Matching powers in a factorization for a well with exponential walls

(a) A particle on the line has H = −d²/dx² + V with V = 9e^(−4x) − 12e^(−2x) − 3e^(−x) + (1/2)e^x + (1/4)e^(2x) (ħ²/2m = 1). E₀ is its lowest energy. Choose the factorization so as to cancel as much of V as possible. Does it give E₀ exactly?
(b) As in (a), with V = 9e^(−4x) − 12e^(−2x) − 6e^(−x) + e^x + e^(2x).
(c) As in (a), with V = 9e^(−4x) − 12e^(−2x) − 18e^(−x) + 3e^x + 9e^(2x).

Bounds are rounded outwards (lower ones down, upper ones up). Percentages come from the rounded numbers as printed.

(a) Put y = e^(−x) > 0, so that y′ = −y and V = 9y⁴ − 12y² − 3y + 1/(2y) + 1/(4y²).

For real W(x), integrating ‖ψ′ + Wψ‖² by parts gives H = A†A + U, with A = d/dx + W and U = V + W′ − W². As A†A ≥ 0, E₀ ≥ inf U, and a number lies under U if the difference can be written with no negative term. Take W = ay² + by + k + s/y, and cancel the coefficients in U of
  y⁴: 9 − a² = 0, take a = −3
  y³: −2ab = 6b = 0, so b = 0
  y²: −2ak − b² − 2a − 12 = 6k − 6 = 0, so k = 1
  y: −2as − 2bk − b − 3 = 6s − 3 = 0, so s = 1/2

With W = −3y² + 1 + 1/(2y),
  W′ = 6y² + 1/(2y) and W² = 9y⁴ − 6y² − 3y + 1 + 1/y + 1/(4y²)
  U = −1
is constant. A annihilates χ = exp(−∫W), and W runs from −∞ to ∞, so χ decays at both ends. So E₀ = −1 exactly.

For comparison: take ψ = φ = y^(9/2) e^(−6y), so that ψ′/φ = 6y − 9/2. Averaging over the normalized φ², ⟨yⁿ⁺¹⟩/⟨yⁿ⟩ = (n + 9)/12, so ⟨1/y²⟩ = 18/7, ⟨1/y⟩ = 3/2, ⟨y⟩ = 3/4, ⟨y²⟩ = 5/8 and ⟨y⁴⟩ = 55/96. Then
  kinetic = ⟨36y² − 54y + 81/4⟩ = 45/2 − 81/2 + 81/4 = 9/4
  potential = ⟨9y⁴ − 12y² − 3y + 1/(2y) + 1/(4y²)⟩ = 165/32 − 15/2 − 9/4 + 3/4 + 9/14 = −717/224
and E₀ ≤ 9/4 − 717/224 = −213/224 < −0.950. That is too high by 1.1% of the zero-point energy (4.65).

(b) Put y = e^(−x) > 0, so that y′ = −y and V = 9y⁴ − 12y² − 6y + 1/y + 1/y².

Take W = ay² + by + k + s/y, and cancel the coefficients in U of
  y⁴: 9 − a² = 0, take a = −3
  y³: −2ab = 6b = 0, so b = 0
  y²: −2ak − b² − 2a − 12 = 6k − 6 = 0, so k = 1
  y: −2as − 2bk − b − 6 = 6s − 6 = 0, so s = 1

With W = −3y² + 1 + 1/y,
  W′ = 6y² + 1/y and W² = 9y⁴ − 6y² − 6y + 1 + 2/y + 1/y²
  U = −1
is constant. A annihilates χ = exp(−∫W), and W runs from −∞ to ∞, so χ decays at both ends. So E₀ = −1 exactly.

For comparison: take ψ = φ = y⁶ e^(−7y), so that ψ′/φ = 7y − 6. Averaging over the normalized φ², ⟨yⁿ⁺¹⟩/⟨yⁿ⟩ = (n + 12)/14, so ⟨1/y²⟩ = 98/55, ⟨1/y⟩ = 14/11, ⟨y⟩ = 6/7, ⟨y²⟩ = 39/49 and ⟨y⁴⟩ = 585/686. Then
  kinetic = ⟨49y² − 84y + 36⟩ = 39 − 72 + 36 = 3
  potential = ⟨9y⁴ − 12y² − 6y + 1/y + 1/y²⟩ = 5265/686 − 468/49 − 36/7 + 14/11 + 98/55 = −149577/37730
and E₀ ≤ 3 − 149577/37730 < −0.9644. That is too high by 0.59% of the zero-point energy (6.05).

(c) Put y = e^(−x) > 0, so that y′ = −y and V = 9y⁴ − 12y² − 18y + 3/y + 9/y².

Take W = ay² + by + k + s/y, and cancel the coefficients in U of
  y⁴: 9 − a² = 0, take a = −3
  y³: −2ab = 6b = 0, so b = 0
  y²: −2ak − b² − 2a − 12 = 6k − 6 = 0, so k = 1
  y: −2as − 2bk − b − 18 = 6s − 18 = 0, so s = 3

With W = −3y² + 1 + 3/y,
  W′ = 6y² + 3/y and W² = 9y⁴ − 6y² − 18y + 1 + 6/y + 9/y²
  U = −1
is constant. A annihilates χ = exp(−∫W), and W runs from −∞ to ∞, so χ decays at both ends. So E₀ = −1 exactly.

For comparison: take ψ = φ = y¹¹ e^(−10y), so that ψ′/φ = 10y − 11. Averaging over the normalized φ², ⟨yⁿ⁺¹⟩/⟨yⁿ⟩ = (n + 22)/20, so ⟨1/y²⟩ = 20/21, ⟨1/y⟩ = 20/21, ⟨y⟩ = 11/10, ⟨y²⟩ = 253/200 and ⟨y⁴⟩ = 759/400. Then
  kinetic = ⟨100y² − 220y + 121⟩ = 253/2 − 242 + 121 = 11/2
  potential = ⟨9y⁴ − 12y² − 18y + 3/y + 9/y²⟩ = 6831/400 − 759/50 − 99/5 + 20/7 + 60/7 = −18127/2800
and E₀ ≤ 11/2 − 18127/2800 = −2727/2800 < −0.9739. That is too high by 0.25% of the zero-point energy (10.5).